Lowest level of an octomino with repulsive and attractive walls

· · · A
B C D E
F G H ·

In the union of these 8 unit squares, a particle has the energy ∫|∇ψ|² + ∮αψ², so that ∂ψ/∂n + αψ = 0 on the boundary. Here α = −1 along the left of A; and α = 3 on every other wall. Bound the lowest eigenvalue λ, in the continuum, and decide its sign. How does λ respond to a change of one wall?

Bounds are rounded outwards (lower ones down, upper ones up). Gaps come from the printed numbers.

A constant ψ gives λ ≤ (3×13 − 1×1)/8 = 19/4. Along a straight run of squares, the energy per unit probability is at least the lowest level of an interval with the same length and end coefficients.

direction | runs | length | α at the ends | level ≥
along x | A | 1 | −1, 3 | −0.610
along x | BCDE | 4 | 3, 3 | 0.455
along x | FGH | 3 | 3, 3 | 0.741
along y | AE, BF, CG, DH | 2 | 3, 3 | 1.421

No square's two runs are cheaper than A's, so slicing gives λ ≥ 0.811.

From above, try a piecewise bilinear ψ with these corner values:

 ·  ·  ·  4  1
 2  6  6  7  3
 5 16 17  6  0
 2  6  6  2  ·

Summed over A to H, ∫|∇ψ|² = (112 + 640 + 664 + 444 + 178 + 640 + 664 + 724)/6 = 2033/3 and ∫ψ² = (562 + 2200 + 4888 + 3102 + 664 + 2200 + 4888 + 2512)/36 = 5254/9. The integral of ψ² is 31 where α = −1 and 236 where α = 3. So λ ≤ 6096/2627 ≤ 2.321.

Hersch's method gives each shared edge its own number p, and adds p∫ψ² over that edge to the energy on one side and −p∫ψ² on the other, which changes nothing in total. Each square then separates into intervals with these Robin coefficients at their ends (α at walls), and λ is at least the lowest square's level. The table gives each interval's two coefficients and its ground state, with rounded constants and coordinates measured within the square, and adds up the exact levels, each rounded down.

square | x ends: ground state | y ends: ground state | level ≥
A | (−1, 3): sinh(0.781(1−x) + 0.27) | (0.8, 3): sin(1.56(1−y) + 0.48) | −0.610 + 2.444 = 1.834
B | (3, −0.56): sin(0.643x + 0.21) | (0, 3): cos(1.19y) | 0.413 + 1.421 = 1.834
C | (0.56, −0.05): cos(0.641x − 0.72) | (0, 3): cos(1.19y) | 0.410 + 1.421 = 1.831
D | (0.05, −0.37): cosh(0.615x + 0.082) | (0.59, 3): sin(1.49(1−y) + 0.46) | −0.378 + 2.213 = 1.835
E | (0.37, 3): sin(1.39(1−x) + 0.44) | (3, −0.8): sinh(0.340y + 0.11) | 1.945 − 0.116 = 1.829
F | (3, −0.56): sin(0.643x + 0.21) | (3, 0): cos(1.19(1−y)) | 0.413 + 1.421 = 1.834
G | (0.56, −0.04): cos(0.650x − 0.71) | (3, 0): cos(1.19(1−y)) | 0.422 + 1.421 = 1.843
H | (0.04, 3): sin(1.22(1−x) + 0.39) | (3, −0.59): sin(0.593y + 0.20) | 1.483 + 0.351 = 1.834

Hence λ ≥ 1.829, set by E. Subdividing tightens this. Each row below uses the optimal p on its grid for the lower bound, and Rayleigh–Ritz with piecewise biquadratic functions for the upper one. The best trial state's kinetic energy is 1.36. Graded parts grow as 1:3:5:… from both ends.

parts per side | numbers p | functions | lower | upper | gap/kinetic energy | time
1 | 9 | 47 | 1.834 | 2.024 | 14% | 5 ms
2 equal | 50 | 157 | 1.926 | 2.006 | 5.9% | 10 ms
4 graded | 228 | 569 | 1.974 | 1.996 | 1.6% | 20 ms
8 graded | 968 | 2161 | 1.9879 | 1.9934 | 0.40% | 70 ms
16 graded | 3984 | 8417 | 1.9916 | 1.9931 | 0.11% | 0.3 s

The attraction is too weak to pull λ below zero, which slicing is the first to prove.

With a single wall changed, the same two methods give these enclosures of λ, for seven of the eight walls.

wall | α | lower | upper
left of A | −1 → 0 | 2.086 | 2.087
top of A | 3 → 0 | 0.6080 | 0.6129
left of BF | 3 → 0 | 1.609 | 1.610
right of H | 3 → 0 | 1.794 | 1.798
bottom of FGH | 3 → 0 | 1.166 | 1.167
top of BCD | 3 → 0 | 1.052 | 1.053
bottom of E | 3 → 0 | 1.796 | 1.801